Effective mass along ∇z from the ground state's density, in a tetragonal lattice with space group P4₁

In the infinite continuum, H = −∇² + (∇²√ρ)/√ρ has ground state √ρ, where

ρ = 1 + 0.3 C₁ − 0.4 C₂
C₁ = sin x sin z − sin y cos z
C₂ = sin(x + y) sin z + sin(x − y) cos z

The coordinates are the phases of the reciprocal basis vectors, in which ∇² = ∂x² + ∂y² + 0.25∂z². For small k along ∇z the lowest band is φ|k|². Bound φ = m/m*, which is also a mean-field condensate's superfluid fraction at this density.

Bounds are rounded outwards (lower ones down, upper ones up). Percentages come from the printed numbers.

For periodic u, the state √ρ exp(iκ(z + u)) has energy κ²J, where J = ⟨ρ|∇(z + u)|²⟩ is a mean over the cell. The best u is exact to order κ², so φ = min J/0.25. Subdividing the cell proves 0.17 ≤ ρ ≤ 1.83, so φ ≥ 0.17. By Cauchy–Schwarz, any conserved current also gives a lower bound. A uniform one gives φ ≥ 1/⟨1/ρ⟩ ≥ 0.83, and straight streamlines (Leggett) the mean of each line's harmonic mean, φ ≥ 0.85. At fixed z, ρ averages to 1, so no u(z) improves on φ ≤ 1.

Any u has a residual r = ∇·ρ∇(z + u), and correcting it would lower J by exactly ⟨r (−∇·ρ∇)⁻¹ r⟩. Replacing ρ there by its extremes puts the minimum between J − R/0.17 and J − R/1.83, where R = ⟨r (−∇²)⁻¹ r⟩. These twelve waves are needed, with −∇²f = tf:

wave | t | mean square
f₁ = sin x cos z + sin y sin z | 1.25 | 1/2
f₂ = sin(x + y) cos z − sin(x − y) sin z | 2.25 | 1/2
f₃ = cos x + cos y | 1 | 1
f₄ = cos x cos 2z − cos y cos 2z | 2 | 1/2
f₅ = cos x sin 2z − cos y sin 2z | 2 | 1/2
f₆ = sin x sin y cos 2z | 3 | 1/8
f₇ = cos 2x cos 2z − cos 2y cos 2z | 5 | 1/2
f₈ = cos 2x sin 2z − cos 2y sin 2z | 5 | 1/2
f₉ = cos(2x − y) + cos(x + 2y) | 5 | 1
f₁₀ = cos(2x + y) sin 2z − cos(x − 2y) sin 2z | 6 | 1/2
f₁₁ = cos(2x − y) cos 2z − cos(x + 2y) cos 2z | 6 | 1/2
f₁₂ = sin 2x sin 2y sin 2z | 9 | 1/8

∇z·∇C₁ = 0.25 f₁ and ∇z·∇C₂ = 0.25 f₂. So u = 0 has r = 0.075 f₁ − 0.1 f₂ and R = 0.075²×(1/2)/1.25 + 0.1²×(1/2)/2.25 ≈ 0.0044722, giving 0.894 ≤ φ ≤ 0.991. Next vary u in f₁ and f₂.

−∇·(C₁∇f₁) = −(3/2) f₆ − (5/8) f₈
−∇·(C₂∇f₁) = −(1/8) f₄ − (1/8) f₅ − (1/2) f₉ − (5/8) f₁₀ − (5/8) f₁₁
−∇·(C₁∇f₂) = −(1/4) f₃ − (3/8) f₄ − (3/8) f₅ + (3/4) f₉ − (7/8) f₁₀ − (7/8) f₁₁
−∇·(C₂∇f₂) = −(5/4) f₇ + (9/4) f₁₂

With coefficients c₁ and c₂, J = 0.25 − 0.075 c₁ + 0.1 c₂ + 0.625 c₁² + 1.125 c₂². Near its minimum, u = 0.06 f₁ − 0.044 f₂ has J ≈ 0.24553 and
r = −0.001 f₂ − 0.0033 f₃ − 0.00795 f₄ − 0.00795 f₅ + 0.027 f₆ + 0.022 f₇ + 0.01125 f₈ − 0.0021 f₉ − 0.02655 f₁₀ − 0.02655 f₁₁ − 0.0396 f₁₂.
Then R ≈ 0.000274 (its largest parts being 21% from f₁₀, 21% from f₁₁ and 18% from f₇), so 0.9756 ≤ φ ≤ 0.9816. The best u has the symmetry of ∇z·∇ρ, and all such waves up to a cutoff give:

symmetrized waves in u | J/0.25 ≤ | φ ≥ | φ ≤ | width/(1 − φ) | time
8 with t ≤ 2.25 | 0.9820 | 0.9762 | 0.9815 | 28% | 1 ms
19 with t ≤ 4.25 | 0.9819 | 0.9767 | 0.9814 | 24% | 1 ms
43 with t ≤ 7.25 | 0.98097 | 0.97994 | 0.98087 | 4.8% | 2 ms
97 with t ≤ 13 | 0.98079 | 0.98058 | 0.98077 | 0.99% | 2 ms
219 with t ≤ 22 | 0.980743 | 0.980717 | 0.980741 | 0.12% | 5 ms
460 with t ≤ 36.25 | 0.9807368 | 0.9807340 | 0.9807365 | 0.013% | 13 ms

So 1.0196418 ≤ m*/m ≤ 1.0196445. Second order in ρ − 1 gives 1 − 0.0044722/0.25, which is provably too high, by about 7.1% of 1 − φ. Along ∇x, φ lies in [0.9409, 0.9412], so that direction is heavier.

Changing the modulation gives:

ρ | second order | certified φ
1 + 0.15 C₁ − 0.2 C₂ | 0.9955 | [0.9954, 0.9955]
1 − 0.4 C₂ | 0.9911 | [0.9907, 0.9908]
1 + 0.3 C₁ | 0.9910 | [0.9908, 0.9909]